Quantum Max Cut on a graph with 13 vertices and 20 edges

On 13 qubits, hᵢⱼ = (1 − SWAPᵢⱼ)/2 projects on a singlet. Bound the top eigenvalue λ of Σ hᵢⱼ over the 20 edges 1–2, 1–11, 2–3, 2–8, 3–4, 4–5, 5–6, 6–7, 6–11, 7–8, 8–9, 8–10, 8–12, 8–13, 9–10, 9–11, 10–11, 11–12, 11–13, 12–13.

Bounds are rounded outwards (lower ones down, upper ones up). Percentages come from the printed bounds, and the share of λ that the matching achieves is rounded down.

Any state's score bounds λ from below. A maximum cut, {1,2,4,6,7,9,10,12,13} | {3,5,8,11}, misses 1–2, 6–7, 9–10, 12–13, and scores 16/2 as a product state. Singlets on the matching 2–3, 4–5, 6–7, 8–13, 9–10, 11–12 leave 1/4 on the other edges, and score 6 + 14/4 = 9.5.

From above, a star of d edges has Σh ≤ (d+1)/2, so the positive parts of 2⟨h⟩ − 1 form a fractional matching. Its dual, yᵢ + yⱼ ≥ 1 with y = 1/2 on every vertex, gives λ ≤ (20 + 6.5)/2 = 13.25.

Squares of Hermitian operators are nonnegative, and expand by h² = h and {hᵢⱼ, hᵢₖ} = (hᵢⱼ + hᵢₖ − hⱼₖ)/2. Images are under the 16 symmetries generated by (12 13), (9 10), (9 12)(10 13) and (1 7)(2 6)(3 5)(8 11).
  (5 − 3(h₁,₂ + h₂,₃) − h₂,₈)² = 25 − 15(h₁,₂ + h₂,₃) − 6h₂,₈ − 4.5h₁,₃ − 1.5(h₁,₈ + h₃,₈), weight 14, 2 images
  (3 − 2(h₃,₄ + h₄,₅))² = 9 − 6(h₃,₄ + h₄,₅) − 2h₃,₅, weight 35
  (4 − 2h₁,₁₁ − (h₆,₁₁ + h₉,₁₁ + h₁₀,₁₁ + h₁₁,₁₂ + h₁₁,₁₃))² ≤ 16 − 7h₁,₁₁ − 4(h₆,₁₁ + h₉,₁₁ + h₁₀,₁₁ + h₁₁,₁₂ + h₁₁,₁₃) − 0.5(h₉,₁₀ + h₁₂,₁₃) (non-edges dropped), weight 30, 2 images
  (3 − 2(h₈,₉ + h₈,₁₀ + h₉,₁₀))² = 9 − 6(h₈,₉ + h₈,₁₀ + h₉,₁₀), weight 15, 4 images
The weighted sum is ≥ 0, with constant 2×14×25 + 35×9 + 2×30×16 + 4×15×9 = 2515. Dropping non-edges, each coefficient of −h should reach 210:
  1–2, 6–7: 14×15 = 210
  1–11, 7–8: 30×7 = 210
  2–3, 5–6: 14×15 = 210
  2–8, 6–11: 14×6 + 30×4 = 204, short by 6 each
  3–4, 4–5: 35×6 = 210
  8 edges like 8–9: 30×4 + 15×6 = 210
  9–10, 12–13: 2×30×0.5 + 2×15×6 = 210
Since h ≤ 1, λ ≤ (2515 + 12)/210 < 12.0334.

Diagonalization certifies 10.5401 ≤ λ ≤ 10.5402. Measured from the lower end, the stars are 26% off and these squares 14%. At level k of a hierarchy, a semidefinite program finds the best sum of squares of degree-k polynomials in Paulis or swaps:
  Pauli level 1 (27 moments): λ ≤ 14.8928, 41% off
  swap level 1 (445 moments, 0.2 s): λ ≤ 11.0883, 5.2% off
  Pauli level 2 (445 moments, 0.4 s): λ ≤ 10.7739, 2.2% off
  swap level 1 plus products of two edges (1424 moments, 3 s): λ ≤ 10.5839, 0.42% off

Uncertified ⟨h⟩ at swap level 1 (in brackets, one of several top eigenstates, symmetrized), for one edge of each symmetry class: 0.70 (0.80) on 1–2, 0.62 (0.42) on 1–11, 0.68 (0.63) on 2–3, 0.46 (0.31) on 2–8, 0.71 (0.70) on 3–4, 0.45 (0.48) on 8–9, 0.59 (0.50) on 9–10.

Total spin 13/2 scores 0. For each lower total spin S, the top eigenvalue, and its bound from swap level 1 with ⟨hS²⟩ = S(S+1)⟨h⟩ imposed:
  S = 11/2, irrep [12,1], dimension 13 − 1 = 12: x/2 ≈ 3.864, where x⁴ − 14x³ + 58x² − 77x + 26 = 0; bound 3.864
  S = 9/2, irrep [11,2], dimension 78 − 13 = 65: 7.075; bound 7.106
  S = 7/2, irrep [10,3], dimension 286 − 78 = 208: 8.866; bound 9.001
  S = 5/2, irrep [9,4], dimension 715 − 286 = 429: 10.047; bound 10.293
  S = 3/2, irrep [8,5], dimension 1287 − 715 = 572: 10.535; bound 10.908
  S = 1/2, irrep [7,6], dimension 1716 − 1287 = 429: 10.540; bound 11.053
Only S = 1/2 and 3/2 have bounds reaching λ.

By the printed squares alone, the matching achieves 9.5/12.0334 ≥ 78.9% of λ.